Bottom of the lowest band, from local energies, in a hexagonal lattice with plane group p3

A particle in the infinite continuum has H = −∇² + V, where

V = C₁ + C₂
C₁ = sin(2x − y) − sin(x − 2y) − sin(x + y)
C₂ = sin 2x − sin 2y − sin(2x − 2y)

The coordinates are the phases bᵢ·r of the cell's reciprocal basis, so ∇² = ∂x² + ∂x∂y + ∂y², with energies in units of ħ²b₁²/2m. Reciprocal vectors G = (h, j) have integer entries, and |G|² = h² + hj + j². Bound the least energy E₀, which is measured from V's mean.

Bounds are rounded outwards (lower ones down, upper ones up). Percentages come from the printed numbers.

Term by term V ≥ −(1×3 + 1×3) = −6, and subdividing the cell proves V ≥ v = −3.62. To improve on E₀ ≥ −3.62, write H = (∇ + ∇S)†·(∇ + ∇S) + ε, with S real and periodic. Here ε = V + ∇²S − |∇S|² is the local energy of exp(−S). The first term is nonnegative and annihilates exp(−S), so min ε ≤ E₀ ≤ max ε (Barta).

Build S from C₁ and C₂. Each symmetrized wave C below has −∇²C = tC, so its coefficient in ∇Cᵢ·∇Cⱼ is that in CᵢCⱼ times (tᵢ + tⱼ − t)/2.

wave | t | size at most
C₁ | 3 | 3
C₂ | 4 | 3
C₃ = cos(2x − y) + cos(x − 2y) + cos(x + y) | 3 | 3
C₄ = cos 2x + cos 2y + cos(2x − 2y) | 4 | 3
C₅ = cos(3x − y) + cos(2x − 3y) + cos(x + 2y) | 7 | 3
C₆ = cos(3x − 2y) + cos(2x + y) + cos(x − 3y) | 7 | 3
C₇ = cos 3x + cos 3y + cos(3x − 3y) | 9 | 3
C₈ = cos(4x − 2y) + cos(2x − 4y) + cos(2x + 2y) | 12 | 3
C₉ = cos(4x − y) + cos(3x − 4y) + cos(x + 3y) | 13 | 3
C₁₀ = cos(4x − 3y) + cos(3x + y) + cos(x − 4y) | 13 | 3
C₁₁ = cos 4x + cos 4y + cos(4x − 4y) | 16 | 3

C₁² = 3/2 − C₃ + C₇ − (1/2) C₈, so |∇C₁|² = 9/2 − (3/2) C₃ − (3/2) C₇ + (3/2) C₈
C₁C₂ = −(1/2) C₅ + (1/2) C₆ − (1/2) C₉ + (1/2) C₁₀, so ∇C₁·∇C₂ = (3/2) C₉ − (3/2) C₁₀
C₂² = 3/2 − C₄ + C₈ − (1/2) C₁₁, so |∇C₂|² = 6 − 2 C₄ − 2 C₈ + 2 C₁₁

For S = s₁C₁ + s₂C₂, ε has mean −4.5 s₁² − 6 s₂², and its terms include C₁ times 1 − 3 s₁ and C₂ times 1 − 4 s₂.

The coefficients 1/3 and 0.25 would make ∇²S cancel V. Tuned for a term-by-term estimate, S = 0.23 C₁ + 0.2 C₂ gives
ε = −0.47805 + 0.31 C₁ + 0.2 C₂ + 0.07935 C₃ + 0.08 C₄ + 0.07935 C₇ + 0.00065 C₈ − 0.138 C₉ + 0.138 C₁₀ − 0.08 C₁₁.
The waves add up to at most 3.3161 in size, so E₀ ≥ −3.795, which is no better than v.

Tuned for the true minimum, S = 0.21 C₁ + 0.17 C₂ gives
ε = −0.37185 + 0.37 C₁ + 0.32 C₂ + 0.06615 C₃ + 0.0578 C₄ + 0.06615 C₇ − 0.00835 C₈ − 0.1071 C₉ + 0.1071 C₁₀ − 0.0578 C₁₁.
At (0, π/2), ε ≈ −1.335, and subdivision proves −1.371 ≤ ε ≤ 1.26 everywhere.

Since min ε is concave in S, it can be maximized numerically, and then proved by subdivision. The listed waves join S in order of their terms' sizes in the last ε above. The shortfall is measured from the upper end of −0.8186 ≤ E₀ ≤ −0.8185, which Ritz's method and a Schur complement give in 445 fully symmetric functions (the ground state is positive, so it has that symmetry).

waves in S | rounded coefficients of C₁, C₂ | E₀ ≥ | relative shortfall | time
C₁ and C₂ | 0.21, 0.17 | −1.363 | 67% | 33 ms
+ C₉, C₁₀ | 0.27, 0.21 | −1.202 | 47% | 51 ms
+ C₃, C₄, C₇ | 0.27, 0.19 | −1.104 | 35% | 82 ms
+ C₅, C₆, C₈, C₁₁ | 0.28, 0.22 | −0.991 | 21% | 77 ms
+ 11 more from the previous row's ε | 0.29, 0.22 | −0.914 | 12% | 0.3 s
+ 22 more from the previous row's ε | 0.29, 0.23 | −0.883 | 7.9% | 0.97 s

Add one wave to C₁ and C₂ and optimize again, for six of the nine others. C₃ with a rounded coefficient of 0.0087 gives E₀ ≥ −1.342 (removing 3.9% of the shortfall), C₄ with 0.015 gives −1.300 (12%), C₉ with −0.0031 gives −1.310 (9.7%), C₁₀ with 0.011 gives −1.327 (6.6%) and C₁₁ with −0.0027 gives −1.341 (4.0%). C₇ removes little or nothing.

Second-order perturbation theory gives −1²×(3/2)/3 − 1²×(3/2)/4 ≈ −0.8750, which is provably too low, by about 6.9% of |E₀|.